Size consistency of a 2-RDM bound: 4 electrons in 4 orbitals of fulminic acid with its C–N bond stretched to 1.30 Å, far from two Ge–H σ bonds of digermane with its Ge2–H8 bond stretched to 2.05 Å

A. Fulminic acid (CHNO, SMILES C#[N+][O-]), with its C–N bond stretched from 1.15 to 1.30 Å. It lies along z. Bond lengths in Å: N–O 1.18. We keep 4 electrons in 4 localized RHF/cc-pVDZ orbitals, and freeze the other 18. Filled in the mean field: 1 = πx(C–N), 2 = πy(C–N). Empty: 3 = πy*(C–N–O), 4 = πx*(C–N–O).

B. Digermane (Ge₂H₆, SMILES [GeH3][GeH3], with its heavy atoms numbered from the left), with its Ge2–H8 bond stretched from 1.50 to 2.05 Å. Bond lengths in Å: Ge2–H6 1.50. We keep 4 electrons in 4 localized RHF/def2-SVP orbitals, and freeze the other 66. Filled in the mean field: 5 = σ(Ge2–H6), 6 = σ(Ge2–H8). Empty: 7 = σ*(Ge2–H8), 8 = σ*(Ge2–H6).

H = Σ h_pq E_pq + ½ Σ (pq|rs)(E_pq E_rs − δ_qr E_ps), where E_pq = a_p†a_q + b_p†b_q, and a and b annihilate up and down electrons. Our bounds are for this finite model, defined by these rounded integrals, with h_pq = h_qp, (pq|rs) = (qp|rs) = (rs|pq) and all others zero. All energies are in millihartree.
h11 = −1955, h22 = −1955, h33 = −1538, h44 = −1538, h55 = −1607, h66 = −1362, h77 = −1055, h88 = −957, h14 = 121, h23 = 121, h56 = −56, h57 = −38, h58 = 30, h67 = −24, h68 = −48, h78 = −62
(11|11) = 510, (11|22) = 470, (11|33) = 455, (11|44) = 488, (22|22) = 510, (22|33) = 488, (22|44) = 455, (33|33) = 502, (33|44) = 466, (44|44) = 502, (55|55) = 571, (55|66) = 239, (55|77) = 274, (55|88) = 484, (66|66) = 467, (66|77) = 418, (66|88) = 256, (77|77) = 413, (77|88) = 284, (88|88) = 456
(12|12) = 20, (13|13) = 14, (14|14) = 144, (23|23) = 144, (24|24) = 14, (34|34) = 18, (56|56) = 6, (57|57) = 15, (58|58) = 113, (67|67) = 118, (68|68) = 12, (78|78) = 17
(11|14) = −45, (11|23) = −39, (22|14) = −39, (22|23) = −45, (33|14) = −40, (33|23) = −44, (44|14) = −44, (44|23) = −40, (55|57) = −6, (55|58) = −87, (55|67) = 53, (55|68) = 30, (55|78) = 15, (66|56) = 10, (66|57) = 26, (66|58) = 31, (66|67) = −73, (66|68) = −2, (66|78) = 18, (77|56) = 7, (77|57) = 16, (77|58) = 35, (77|67) = −51, (77|78) = 11, (88|57) = −3, (88|58) = −71, (88|67) = 53, (88|68) = 21, (88|78) = 9
(12|13) = −3, (12|24) = −3, (12|34) = 17, (13|24) = 14, (13|34) = −2, (14|23) = 116, (24|34) = −2, (56|57) = 9, (56|58) = 10, (56|67) = 7, (56|68) = 6, (56|78) = 7, (57|58) = 8, (57|67) = −3, (57|68) = 7, (57|78) = 13, (58|67) = 10, (58|68) = −7, (58|78) = −4, (67|68) = 9, (67|78) = −5, (68|78) = 12

A and B are so far apart that they don't interact, but we treat them as one system, with one electron removed, so N = 7. Does the error of a lower bound add over the two, and how cheaply can we bound the energy E of the lowest doublet to within 0.4, using no density matrix that covers a whole molecule? The variational 2-RDM (two-electron reduced density matrix) lower bound, or bootstrap, is a semidefinite program. Its unknowns are the one- and two-body moments (expectation values), and it minimizes ⟨H⟩ under conditions that the true state meets. The moments that it finds, the minimizer, need not be those of any state. They can be taken real, and averaged over spin rotations, the changes of orbitals' signs that leave H unchanged and a common phase of A's orbitals. For an open shell, averaging over rotations makes the program smaller but the bound weaker. We start with the sum rules ⟨N⟩ = 7, ⟨E_pq N⟩ = 7⟨E_pq⟩ and ⟨S²⟩ = ¾, and with ⟨O†O⟩ ≥ 0 for every O that removes two electrons (the P condition), adds two (Q) or moves one (G). At each step we try further conditions, going on to larger ones, up to a limit, if none gains much. We shortlist them by their results, and from that list keep the cheapest that meets the target, or else the cheapest that gains at least half as much as the best.

For orbital 1, say, α1 = a1†a1, β1 = b1†b1, α1′ = 1 − α1, n1 = E11, m1 = 2 − n1, q1 = n1 − 1, S1 is its spin, and z1, s1 and d1 project on zero, single and double occupation. A configuration lists the number of electrons in each orbital. The upper bound comes from a trial state, here the lowest doublet eigenvector, at −8614.797. Its main configurations, with their weights rounded down, are 22002100 79.8%, 22001200 7.9%, 22002010 3.4%, 11112100 2.0%, 20202100 1.5%, 02022100 1.5%. Numbers are computed in floating point unless they are called proved. Proved bounds are rounded outwards. Unproved energies and gains can be off by 1 in their last digit, as we round them so that they add up. Working uses the printed numbers, an expectation value given without working uses the unrounded moments, and a 0 may be a small number rounded.

The best way to share the electrons is A with 4 electrons and spin 0, at −5034.591, and B with 3 electrons and spin ½, at −3580.206. On each alone, P, Q and G leave gaps of 2.471 and 0.885, which add up to 3.356. H has no terms that link A and B, so equally good minimizers can differ in the moments that do, and a difference or violation there may cost no energy.

Step 1. P, Q and G give −8638.092, which leaves a gap of 23.295. We show a few of the moments, rounded, in units of 10⁻³. We mostly pick ones that differ a lot from the trial state's, or that a test below depends on.
moment | meaning | trial state | minimizer
q6 | excess electrons in σ(Ge2–H8) of B | 47 | 209
s6 | σ(Ge2–H8) of B singly occupied | 874 | 719
m1n4 | holes in πx(C–N) of A times electrons in πx*(C–N–O) of A | 104 | 137
m2n3 | holes in πy(C–N) of A times electrons in πy*(C–N–O) of A | 104 | 137
q6n7 | excess electrons in σ(Ge2–H8) of B times electrons in σ*(Ge2–H8) of B | −41 | −112
E41² | a pair from πx(C–N) of A to πx*(C–N–O) of A | −273 | −310
E76² | a pair from σ(Ge2–H8) of B to σ*(Ge2–H8) of B | −26 | −146
Against the trial state, the minimizer changes the terms of H that move no electrons by −12.45. Among the others, it saves most on moving a pair from σ(Ge2–H8) of B to σ*(Ge2–H8) of B (−14.15), then a pair from πx(C–N) of A to πx*(C–N–O) of A (−5.37), then a pair from πy(C–N) of A to πy*(C–N–O) of A (−5.37).

From the trial state to the minimizer, A's mean number of electrons goes 4.0000 → 3.7683, its variance 0.0000 → 0.0056 and its squared spin 0.0000 → 0.2056. A's energy changes by +84.4932, and B's by −107.7886.

At each step we separately build a bound on each molecule's own energy, and may reserve a numbered test for one of them, even if other kinds of test promise more. To find the other numbered tests, we scan thousands of simple inequalities at the minimizer, and pick a few that it breaks, favouring short ones with a large estimated gain.

(1) X = α6 + β6 + α7 + β7 − α5′ − 1 takes integer values, so X(X − 1) ≥ 0.
⟨½X(X − 1)⟩ = ⟨1 + 2 α5′ − α6 − β6 − α7 − β7 − α5′α6 − α5′β6 − α5′α7 − α5′β7 + α6β6 + α6α7 + β6α7 + α6β7 + β6β7 + α7β7⟩ = 1000 + 2(64) − 605 − 605 − 62 − 62 − 57 − 53 − 15 − 12 + 245 + 3 + 3 + 3 + 3 + 24 = −62, which is impossible. The trial state gives 9.3.

(2) X = m1 + m2 − n3 − n4, or 4 less the electrons in molecule A, takes integer values, so X² ≥ X.
⟨X⟩ = ⟨m1 + m2 − n3 − n4⟩ = 191 + 191 − 75 − 75 = 232
⟨X²⟩ = ⟨m1 + m2 + n3 + n4 + 2 z1 + 2 z2 + 2 d3 + 2 d4 + 2 m1m2 − 2 m1n3 − 2 m1n4 − 2 m2n3 − 2 m2n4 + 2 n3n4⟩ = 191 + 191 + 75 + 75 + 2(26) + 2(26) + 2(30) + 2(30) + 2(23) − 2(63) − 2(137) − 2(137) − 2(63) + 2(28) = 58
⟨½X(X − 1)⟩ = ½(58) − ½(232) = −87, which is impossible. The trial state gives 0.

(3) Let F be the part of H on molecule A.
Diagonalizing it for each number of electrons and spin that can occur there, and rounding down to eighths, shows that F is at least: (0, 0) 0, (1, ½) −1987.625, (2, 0) −3456, (2, 1) −3493.625, (3, ½) −4483.25, (3, 3/2) −4218.375, (4, 0) −5034.625, (4, 1) −4779.5, (4, 2) −4518, (5, ½) −4818.125, (5, 3/2) −4555.5, (6, 0) −4132.5, (6, 1) −4165.125, (7, ½) −3007.625, (8, 0) −1368.
With X = n1 + n2 + n3 + n4 − 4, it follows that F ≥ L = −5034.625 − 551 X. This is a subsystem constraint.
As plain numbers, the minimizer has ⟨F⟩ = −4950.1 and ⟨X⟩ = −0.2317, so ⟨F − L⟩ = −4950.1 + 5034.625 + 551(−0.2317) ≈ −43.14, which is impossible. The trial state gives 0.03.

Erdahl's T1 condition is ⟨O†O + OO†⟩ ≥ 0 for any sum O of products of three annihilators. The three-body terms cancel. T2 is like T1, but for products of a creator followed by two annihilators. T2′ extends T2 by letting each of its two squares add its own single annihilators, on any of the same orbitals, to O. Braces limit O to some orbitals. Three sets in braces give the orbitals for each of O's three factors. Doublet or quartet limits O to that spin. We can ask that a few orbitals have a positive reduced density matrix, with only the electron numbers and spins that the other orbitals can complete. Its higher moments are new unknowns, shared with any other condition on those orbitals.
A condition's cost is its number of Lagrange multipliers: one for an equation or inequality, and r(r + 1)/2 for each spin block with r rows, which makes 6304 for P, Q and G. Its least eigenvalue is that of its matrix at the current minimizer, in the moments' units, with a row for each distinct product of operators. Its gain is the rise in the bound when we add it and solve again. A density matrix has a row for each allowed state. Higher moments are chosen to make the least eigenvalue as large as possible, even where kept conditions share them.
We usually include T1 or T2 on one whole molecule, drawn at random. To search for good orbitals for another condition, we estimate the gains of many choices, solve with up to three of the most promising, and list the best. Other candidates may just take the orbitals of a numbered test. In all we solve with 12 conditions, and list 9.
condition | cost | least eigenvalue | gain
(1) alone | 1 | – | 6.366
(2) alone | 1 | – | 19.321
(3) alone | 1 | – | 21.731
T2′ on {2,4} | 81 | −15 | 0.304
T1 on {5,6,7,8} | 220 | −39 | 17.178
quartet T2 on {5,6,7,8} | 300 | −7.5 | 0.899
T2′ on {1,3,4}†{1,2}{1,2,4} | 573 | −13 | 2.434
quartet T1 on {1,2,3,4,5,6,7} | 630 | −8.5 | 2.441
density matrix of {2,3,4,6} | 944 | −0.33 | 1.577
We keep (3) alone, and the gap falls to 1.564.

Step 2. The unit is now 10⁻⁴.
moment | meaning | trial state | minimizer
m1 | holes in πx(C–N) of A | 643 | 974
m2 | holes in πy(C–N) of A | 643 | 974
q6 | excess electrons in σ(Ge2–H8) of B | 471 | 645
S5·S6 | spin correlation of σ(Ge2–H6) of B and σ(Ge2–H8) of B | −19 | −72
E41E32 | electrons from πx(C–N) of A to πx*(C–N–O) of A and from πy(C–N) of A to πy*(C–N–O) of A | −2925 | −3290

A's mean number of electrons goes 4.0000 → 3.9914, its variance 0.0000 → 0.0009 and its squared spin 0.0000 → 0.0135. A's energy changes by +4.717, and B's by −6.281.

(4) This tests the amplitude for moving an electron from σ*(Ge2–H8) of B to σ*(Ge2–H6) of B with the T1 operators u = a5a6a7 and v = a5a6a8, writing (u,v) for ⟨u†v + vu†⟩.
(u,u) = ⟨α5α6α7 + α5′α6′α7′⟩ = ⟨α5′ − α5′α6 − α5′α7 + α6α7⟩ = 667 − 583 − 94 + 22 = 12
(v,v) = ⟨α5α6α8 + α5′α6′α8′⟩ = ⟨α5′ − α5′α6 − α5′α8 + α6α8⟩ = 667 − 583 − 108 + 21 = −3, which is already impossible
(u,v) = ⟨−a8†a7α5′ + a8†a7α6⟩ = −57 + 9 = −48
For O = u + v, (O,O) = 12 + (−3) + 2(−48) = −87, which is impossible. The trial state gives 27.5. Mixing in 87/114.5 ≈ 76% of the trial state would repair it, so alone it can close at most that much of the gap.

(5) X = q6 + n7, the electrons in σ(Ge2–H8) of B and σ*(Ge2–H8) of B less 1, takes integer values, so X² ≥ X.
⟨X⟩ = ⟨q6 + n7⟩ = 645 + 557 = 1202
⟨X²⟩ = ⟨1 + n7 − s6 + 2 d7 + 2 q6n7⟩ = 10000 + 557 − 8546 + 2(50) + 2(−470) = 1171
⟨½X(X − 1)⟩ = ½(1171) − ½(1202) = −15.5, which is impossible. The trial state gives 5.7. So alone it can close at most 15.5/21.2 ≈ 73% of the gap.

The Brillouin conditions are ⟨[H, E_pq]⟩ = 0, which holds in any eigenstate.
We solve with 14 conditions, and list 10.
condition | cost | least eigenvalue | gain
(5) alone | 1 | – | 0.050
(2) alone | 1 | – | 0.222
(4) alone | 1 | – | 0.193
Brillouin conditions | 28 | – | 0.000
quartet T2 on {5,7}†{5,7,8}{6,7,8} | 78 | −34 | 0.568
T2′ on {5,8} | 81 | −3.9 | 0.031
T1 on {5,6,7,8} | 220 | −55 | 1.314
quartet T1 on {1,2,4,5,6,7,8} | 630 | −55 | 0.351
density matrix of {3,5,7,8} | 944 | −0.68 | 0.669
T2′ on {5,7,8}†{5,6,7}{6,7,8} | 1446 | −47 | 1.251
The last addition has cut the gain of (2) from 19.321 to 0.222. We keep T1 on {5,6,7,8}, and the gap falls to 0.250.

In place of our additions, the density matrices of {1,2,3,4} and {5,6,7,8} would treat each molecule exactly, cost 1888 and leave 0.000. Since H conserves A's number of electrons, we could also fix it with further sum rules, and take the least of the bounds for all possible numbers. For those nearest the trial state's, P, Q and G alone then give −8480.225 for 3, −8618.352 for 4 and −7613.556 for 5.

Our two additions cost 221, and meet the target. Leaving out each addition in turn would lose 5.867 and 1.314. For comparison, P, Q and G would leave 3.534 with all of T1 at a cost of 15792, or 15.349 with all of T2′ at a cost of 164856.

For the member of the multiplet with Sz = S, which S₊ annihilates, instead of the average over rotations, P, Q and G alone would cost 18200 and leave an energy gap of 12.471.

For the conditions that we kept, the Lagrange multipliers write H as a constant plus terms with nonnegative expectation values (a sum-of-squares certificate, too long to print). Rounding them and the trial state, checking in exact arithmetic and rounding the result outwards proves −8615.048 ≤ E ≤ −8614.797.
Evaluating the certificate in the trial state shows where the remaining gap is, rounded so as to add up: 0.046 in P, 0.099 in G, 0.034 in (3) and 0.071 in T1 on {5,6,7,8}. The other condition has under 0.001.